Weighted clusters for the SU(4) Heisenberg model on the stacked square-hexagon-dodecagon lattice, J = (1, 1, 1, 1)

SU(4) spins, each with four colours, sit on the infinite stacked square-hexagon-dodecagon lattice (identical layers directly above each other). Its 3D cell has twelve sites (A1 to A12), and A10(−1,1,0) is A10 shifted by (−1,1,0) cells. Each cell's 30 bonds form four symmetry classes:
class 1, J₁ = 1: A1–A4, A2–A3, A5–A6, A7–A9, A8–A11, A10–A12 (in a layer, making dimers)
class 2, J₂ = 1: A1–A2, A3–A4, A5–A11, A6–A8, A7–A10, A9–A12 (in a layer, making dimers)
class 3, J₃ = 1: A1–A5, A2–A10(−1,1,0), A3–A8(0,1,0), A4–A9, A6–A7, A11–A12(−1,0,0) (in a layer, making dimers)
class 4, J₄ = 1: A1–A1(0,0,1), A2–A2(0,0,1), A3–A3(0,0,1), A4–A4(0,0,1), A5–A5(0,0,1), A6–A6(0,0,1), A7–A7(0,0,1), A8–A8(0,0,1), A9–A9(0,0,1), A10–A10(0,0,1), A11–A11(0,0,1), A12–A12(0,0,1) (between layers, making chains)
H = Σ J Pᵢⱼ counts each bond once. Pᵢⱼ swaps two sites' colours. Bound the ground-state energy per site, e.

Bounds are rounded outwards (lower ones down, upper ones up), and a tiny safety margin can shift even round values. Gaps and percentages come from the printed numbers.

Let p₁, p₂, p₃, p₄ be the means of ⟨P⟩ over each class. Then e = 0.5 p₁ + 0.5 p₂ + 0.5 p₃ + p₄. The contents of Young diagrams with at most four rows show p₁ + p₂ + p₃ + 2p₄ ≥ −3 on a five-arm star (A1, A2, A4, A5, A1(0,0,1), A1(0,0,−1)). Multiplying by 0.5 gives e ≥ −1.5000.

Any state bounds e from above. These repeat a unit along the given cell vectors, perhaps with commuting or disjoint gates on top, so that interval arithmetic can evaluate them on the infinite lattice.
optimized unit | repeated by | e ≤
24 unentangled spins | (1,0,0) (0,1,1) (0,0,2) | 10⁻⁶
three 8-site clusters | (1,0,0) (0,1,0) (0,0,2) | −0.7265
three 8-site clusters joined by twelve 2-site gates | (1,0,0) (0,1,0) (0,0,2) | −0.7795

For Anderson's cluster bound, spread one cell's total couplings, 6 for p₁, 6 for p₂, 6 for p₃ and 12 for p₄, over the matching terms in a cluster, to make an operator W. Averaged over its symmetry copies, ⟨W⟩ = 12e in the ground state, so e ≥ λ/12 for its lowest eigenvalue λ. The weights can be tuned, and other terms added with weights that cancel over equivalent places, since neither changes that average. These are three of 16 clusters tried with tuned weights, each the best trade-off of bound and simplicity in its size range, except II, picked as a weaker contrast:
I, A1 with its five neighbours and two further sites: A1, A4, A5, A2, A1(0,0,1), A1(0,0,−1), A4(0,0,1), A4(0,0,−1)
II, a hexagon with two of its 14 neighbours: A1, A2, A3, A3(0,0,1), A4(0,0,1), A1(0,0,1), A5, A8(0,1,1)
III, a class-3 bond with its eight neighbours: A1, A5, A4, A6, A2, A11, A1(0,0,1), A1(0,0,−1), A5(0,0,1), A5(0,0,−1)

The table has certified lower bounds on e, with the number of free weights in brackets. The gap is from a row's best bound to the best trial state's energy, relative to 1.4045, that state's depth below the infinite-temperature energy 0.625.
cluster | sites | bonds by class | equal weights | tuned weights | added pair terms | added three-site terms | gap | seconds
I | 8 | 3+1+1+4 | −1.9112 | −1.5001 (2) | −1.5001 (4) | −1.5001 (11) | 51% | 0.6
II | 8 | 2+2+2+2 | −2.0892 | none free | −2.0447 (2) | −2.0447 (5) | 90% | 0.3
III | 10 | 2+2+3+4 | −1.6441 | −1.4960 (1) | none free | not run | 51% | 4
On III, tuned weights close 17% of the gap from −1.6441 and added pair terms none.

Number the sites of I from 1 to 8. Each row's terms share its weight evenly.
for | terms | equal weight | mean in a ground state of that W | tuned weight
p₁ | 1–2 | 2 | 0.205 | 6
p₁ | 5–7, 6–8 | 4 | −0.720 | 0
p₂ | 1–4 | 6 | −0.993 | 6
p₃ | 1–3 | 6 | −0.993 | 6
p₄ | 1–5, 1–6 | 6 | −0.458 | 12
p₄ | 2–7, 2–8 | 6 | −0.967 | 0
Equal weights let p₄ be −0.967 on 2–7 but −0.458 on the equivalent 1–5. Tuning gives these two terms the weights 0 and 6.0, and both means become −0.498 in a mixture of the tuned W's lowest states. For the Young diagrams [2,2,2,2], [3,2,2,1], [3,3,1,1], [4,2,1,1], [5,1,1,1], W's lowest levels are −18.0000, −18.0000, −18.0000, −18.0000, −18.0000, and no other sector goes below the least of them. With these rounded weights, interval Cholesky factorization proves W ≥ −18.0001, so e ≥ −1.5001.

The best lower bound is the table's entry for III with tuned weights, whose certificate isn't printed. So −1.4960 ≤ e ≤ −0.7795, which is 0.7795 to 1.4960 below the unentangled state's 0.
uncertified mean | optimum of cluster III | best trial state | difference × coefficient in e
p₁ | −0.7752 | −0.5453 | 0.1150
p₂ | −0.7752 | −0.4044 | 0.1854
p₃ | −0.2286 | −0.1093 | 0.0597
p₄ | −0.6065 | −0.2500 | 0.3565
The last column adds up to 0.7166, which differs from cluster III's gap of 0.7165 owing to rounding.

Retuning cluster I, without added terms, at other values of J₂ gives these bounds, beside its uncertified means:
J₂ | e ≥ | p₁ | p₂ | p₃ | p₄
0.25 | −1.4427 | −0.12 | 0.11 | −0.97 | −0.91
0.5 | −1.4388 | −0.14 | −0.04 | −0.97 | −0.88
0.75 | −1.4554 | −0.18 | −0.23 | −0.97 | −0.79
1.25 | −1.6251 | −0.36 | −1.00 | −0.84 | −0.40
1.5 | −1.7501 | −0.36 | −1.00 | −0.83 | −0.40
2 | −2.0001 | −0.36 | −1.00 | −0.83 | −0.40